Two electrons on a sphere, between two solvable couplings

Two electrons on the surface of a sphere in ℝ³ have H = −½(∇₁² + ∇₂²) + V, with V = 9/r along the chord r, for unit radius. For a radius of 9 bohr the energy is E/81 hartree. E is the lowest level of symmetry ³Dᵉ, whose states are functions of r times x₁y₁ − x₂y₂.

Bounds are rounded outwards (lower ones down, upper ones up), and λ's fraction of the way between the solvable couplings is rounded down. Relative errors come from the printed numbers.

Write the state as f(r) times the free state with orbital momenta 0 and 2. On f, H = 3 + K + V, and means ⟨…⟩ have the weight r³(4 − r²) on [0, 2]. Here Krᵏ = ¼k(k + 6) rᵏ − k(k + 2) rᵏ⁻². With V = λ/r and ε = E − 3, f = Σcₖrᵏ needs k(k + 2)cₖ = λcₖ₋₁ + [¼(k − 2)(k + 4) − ε]cₖ₋₂, with c₀ = 1.

To end at degree 2 the series needs ε = 4, and then c₁ = (1/3)λ, c₂ = −1/2 + (1/24)λ² and c₃ = −(1/12)λ + (1/360)λ³. The largest zero of c₃, λ² = 30, λ ≈ 5.47723, gives the nodeless ground state f ≈ 1 + 1.826r + 0.7500r².

To end at degree 3 the series needs ε = 27/4, and then c₁ = (1/3)λ, c₂ = −27/32 + (1/24)λ², c₃ = −(241/1440)λ + (1/360)λ³ and c₄ = 99/1024 − (203/17280)λ² + (1/8640)λ⁴. The largest zero of c₄, λ² = 203/4 + √(6961/4), λ ≈ 9.61594, gives likewise f ≈ 1 + 3.205r + 3.009r² + 0.8605r³.

ε(λ) is concave, being a minimum of linear functions, and λ = 9 lies at least 0.85117 of the way from 5.47723 to 9.61594, so ε ≥ 4 + 0.85117 × 11/4 ≥ 6.3407. The two exact states, used as trial states, give the tangents 4 + 3.52277 × 0.68380 ≤ 6.4089 and 27/4 − 0.61594 × 0.64860 ≤ 6.3506, whose slopes are their means of 1/r.

At λ = 9 itself, take ε = 6.26, the best from a scan, and stop at degree 3, working with exact coefficients and rounding only for display:
f ≈ 1 + 3r + 2.5925r² + 0.6535r³
(K + V − 6.26)f ≈ 0.02245r² + 0.3202r³.
Both are positive, so Barta gives ε ≥ 6.26.
With 8.64 and degree 2:
f ≈ 1 + 3r + 2.295r²
(K + V − 8.64)f ≈ −0.01500r − 10.65r².
Their signs differ everywhere, so the mean energy is lower and ε ≤ 8.64.

⟨Krᵏ⟩ = 0 and ⟨r⟩ = 48/35 give ⟨r²⟩ = 2, ⟨r³⟩ = 64/21, ⟨r⁴⟩ = 24/5, ⟨r⁵⟩ = 256/33 and ⟨r⁶⟩ = 64/5. So Barta's unrounded f has ⟨f²⟩ ≈ 171.82, mean 6.26 + 0.0893303 and variance 0.000322. The series ends at degree 4 with one change of sign at λ ≈ 6.851, where the second level is therefore at least 10, and it rises with λ, so Temple subtracts 0.000322/(10 − 6.3493303).

Against the estimate ε ≈ 6.34927069 from 14 powers:
method | ε | relative error
chord | ≥ 6.3407 | 0.13%
series of degree 3 | ≥ 6.26 | 1.4%
Temple | ≥ 6.349242 | 0.00045%
better tangent | ≤ 6.3506 | 0.021%
series of degree 2 | ≤ 8.64 | 36%
mean of Barta's f | ≤ 6.349331 | 0.00095%
Hence 9.349242 ≤ E ≤ 9.349331.